Linear HHeH³⁺ along a magnetic field of 4.7e7 T

Nuclei of charges 1, 2 and 1 are fixed on the z axis at −0.3, 0 and 0.3, at distances r₁, r₂ and r₃ from the electron. In atomic units the nonrelativistic electron has H = ½(p + A)² − 100 − 1/r₁ − 2/r₂ − 1/r₃, with A = 100(−y, x, 0), so B = 200, and the lowest Landau level is at 0. In the 3D continuum, enclose E, the lowest level with L_z = −1.

Bounds, including those on constants and percentages, are rounded outwards (lower ones down, upper ones up), as are the least and greatest depths. Gaps and percentages come from the printed numbers.

A share 0.14 of p²/2 holds the united charge's level n = 2 at −2/0.14, and lowers the Landau level by 200(1 − √0.86) ≈ 14.53, so E ≥ −28.9.

The Landau level n costs 200n. Let Vₙ(z) be the attraction's element between levels 0 and n. A unit charge at the origin has V₀ = 10·[(1 − 2ζ²)g + 2ζ]/2, with ζ = 10·|z| and g = √π exp(ζ²) erfc ζ. That peaks at ½√(100π) ≤ 8.87, where (Vₙ/V₀)² = 1/8, 3/64 and 25/1024 for n = 1, 2, 3, and falls as 1/|z| − 0.01/|z|³. On n ≥ 1, a computed matrix norm gives 1/r ≤ 0.73n√B, so the attraction uses at most 4·0.73/√200 ≤ 0.21 of those levels' cost. Completing the square on them puts E between the lowest levels of the 1D wells V₀ (of all the nuclei) and
  W = V₀ + Y/0.79,  Y = Σ Vₙχₙ over all n ≥ 1.
Freezing z gives χₙ = Vₙ/(200n), and Schur's test allows the smoothed χₙ = (200n + ½p_z²)⁻¹Vₙ. The table's Y is summed from unrounded Vₙ.
z | axial attraction | V₀ | V₁ | V₂ | frozen Y | smoothed Y
0 | ∞ | 23.8 | 6.62 | 3.9 | 0.29 | 0.22
0.15 | 22.2 | 17.2 | 2.17 | 0.60 | 0.025 | 0.031
0.3 | ∞ | 16.5 | 3.51 | 2.0 | 0.079 | 0.061
0.325 | 47.8 | 15.7 | 3.08 | 1.6 | 0.058 | 0.049
0.35 | 27.3 | 14.5 | 2.44 | 1.1 | 0.034 | 0.032
0.4 | 16.4 | 12.3 | 1.42 | 0.48 | 0.011 | 0.012
0.5 | 10.3 | 9.24 | 0.531 | 0.097 | 0.0014 | 0.0018
0.8 | 5.41 | 5.29 | 0.0790 | 0.0037 | 3.1e-5 | 3.4e-5
2.3 | 1.75 | 1.75 | 0.00243 | 9.0e-6 | 2.9e-8 | 3.0e-8

The nodes of u″ = −q²u, q² = 2(depth + ε), count the levels below ε. Take ε = −16.3 with the frozen W's greatest depth in each step, and ε = −14.5 with V₀'s least. Start from u′(0) = 0, by symmetry, and carry q and u′/u unrounded.
z | greatest | q | final u′/u | least | q | final u′/u
0 to 0.03 | 24.2 | 3.97 | −0.476 | 22.7 | 4.05 | −0.494
0.03 to 0.06 | 23.1 | 3.69 | −0.899 | 21 | 3.61 | −0.899
0.06 to 0.08 | 21.2 | 3.13 | −1.12 | 19.9 | 3.29 | −1.14
0.08 to 0.11 | 20.1 | 2.76 | −1.39 | 18.4 | 2.79 | −1.42
0.11 to 0.15 | 18.6 | 2.14 | −1.67 | 17.1 | 2.28 | −1.73
0.15 to 0.22 | 17.3 | 1.41 | −2.05 | 16.3 | 1.90 | −2.25
0.22 to 0.32 | 16.8 | 1.00 | −2.70 | 15.9 | 1.67 | −3.28
0.32 to 0.37 | 16 | 0.775i | −3.09 | 13.6 | 1.34i | −3.82
0.37 to 0.43 | 13.7 | 2.28i | −3.41 | 11.2 | 2.57i | −4.43
0.43 to 0.54 | 11.3 | 3.16i | −3.68 | 8.38 | 3.50i | −5.89
Beyond 0.54 the depths 8.4 and 0 add a node if u′/u < −3.97 and −5.39. With 0 and 1 nodes in z > 0, −16.3 ≤ E ≤ −14.5.

With fine steps, and χ₁ to χ_N smoothed and used in the trial f(z)(|0⟩ + Σχₙ|n⟩):
N | lower | upper | gap/binding | seconds
0 | −15.527 | −15.433 | 0.61% | 0.5
1 | −15.521 | −15.485 | 0.23% | 0.5
3 | −15.520 | −15.493 | 0.17% | 0.5
10 | −15.520 | −15.494 | 0.17% | 0.6
40 | −15.520 | −15.495 | 0.16% | 0.5
Relative gaps use the electron's binding energy at the best upper bound, 15.495, or about 422 eV. The adiabatic approximation, which keeps V₀ alone, has its level between −15.435 and −15.433. So the fine steps account for a gap of at most 0.013%, and that approximation misses between 0.38% and 0.57% of the binding. The binding energy is overstated 1.87 times by the shared kinetic energy.

The adiabatic state has ⟨V₀⟩ ≈ 17.7 and √⟨z²⟩ ≈ 0.241 (uncertified), and rms distance from the axis √(4/200) ≈ 0.141.

At spacing R the nuclei repel with (9/2)/R:
R | E from | to | total from | to
0.075 | −19.13 | −19.05 | 40.87 | 40.95
0.15 | −17.97 | −17.92 | 12.03 | 12.08
0.225 | −16.70 | −16.66 | 3.30 | 3.34
0.3 | −15.52 | −15.49 | −0.52 | −0.49
0.45 | −13.63 | −13.60 | −3.63 | −3.60
0.6 | −12.28 | −12.26 | −4.78 | −4.76
1.2 | −10.00 | −9.98 | −6.25 | −6.23
These points don't bracket a minimum. A lone He⁺ with L_z = −1 has its lowest level between −8.24 and −8.22, below every total here.